A Landau-level droplet of seven bosons at L = 31 with contact repulsion: bounds from smaller clusters

Seven bosons in the plane are restricted to one Landau level, with orbitals of angular momentum 0, 1, 2, … and total angular momentum L = 31, which leaves 2,093 states. A pair of relative angular momentum m (even) has the energy V_m = 1 at m = 0 and 0 beyond. Bound the least interaction energy E.

Bounds are rounded outwards (lower ones down, upper ones up). Gaps come from the printed numbers.

The energy is Σ V_m n_m, where n_m ≥ 0 is the mean number of pairs with that m, so conditions on the n_m bound it from below. The m of the 21 pairs sum to 7/2 times the part of L that isn't in the centre of mass, so Σ m n_m ≤ 7·31/2 = 108.5, a mean m ≤ 31/6. That allows n₂ = 21, so it gives only E ≥ 0.

The guiding-centre structure factor at wave number √x is a mean square. Averaged over directions, that says S(x) = 3.5 exp(x/2) + Σ n_m L_m(x) ≥ 0, with Laguerre's L_m. With the first term rounded up, that optimum has S(1.5) ≈ 7.41 + 21·(−0.875) ≈ −11.0. Imposing it at 19 points up to x = 5 moves the optimum to n₂ ≈ 12.85, n₆ ≈ 1.32, n₈ ≈ 5.99, n₁₆ ≈ 0.159 and n₁₈ ≈ 0.680, and gains nothing.

Clusters give another bound. Let e_k(M) be the least energy of k particles with angular momentum M. Any k of the seven have the same energy per pair as the whole, and a mean internal M ≤ 31(k − 1)/6, so the lower convex hull of e_k over all M ≤ 31 bounds that energy. Only M near the mean are listed, but the hull also takes in the others, bounded by diagonalization or by the hull for k − 1.
k = 3, mean M ≤ 31/3: the bound on e₃(6) is already 0, so there is no gain.
k = 4, mean M ≤ 31/2: the bound on e₄(12) is already 0, so there is no gain.
k = 5, mean M ≤ 62/3: the bound on e₅(20) is already 0, so there is no gain.
k = 6, mean M ≤ 155/6: for M = 21 to 30, e₆ ≥ 1.1409, 1.1409, 1.1409, 0.6185, 0.6185, 0.6185, 0.6185, 0.6185, 0.6185, 0. The hull rests on M = 24 and 30, so E ≥ (21/15)·[(25/36)·0.6185 + (11/36)·0] ≥ 0.60.

From above, the best single configuration, in the orbitals 1³ 7⁴ (exponents are occupations), has n₀, n₂, …, n₁₄ ≈ 3.51, 7.43, 0.55, 5.76, 1.26, 0.55, 0.68, 1.26 and, from all its unrounded n_m, E ≤ 3.51. Diagonalization gives 1.10, 7.89, 3.42, 3.16, 1.98, 1.54, 1.04, 0.62 and E ≤ 1.10, with one unit of L in the centre of mass.
bound | largest matrix | E ≥ | gap/1.10 | time
pairs | 1 | 0.00 | 100% | –
pairs and S(x) | 1 | 0.00 | 100% | 9 ms
k = 3 | 27 | 0.00 | 100% | 20 ms
k = 4 | 108 | 0.00 | 100% | 30 ms
k = 5 | 377 | 0.00 | 100% | 0.2 s
k = 6 | 1206 | 0.60 | 45% | 2 s

For L = 28 to 33, the best of these methods, rerun at each L, put E in [0.98, 1.68], [0.86, 1.68], [0.72, 1.10], [0.60, 1.10], [0.48, 1.10], [0.36, 1.10].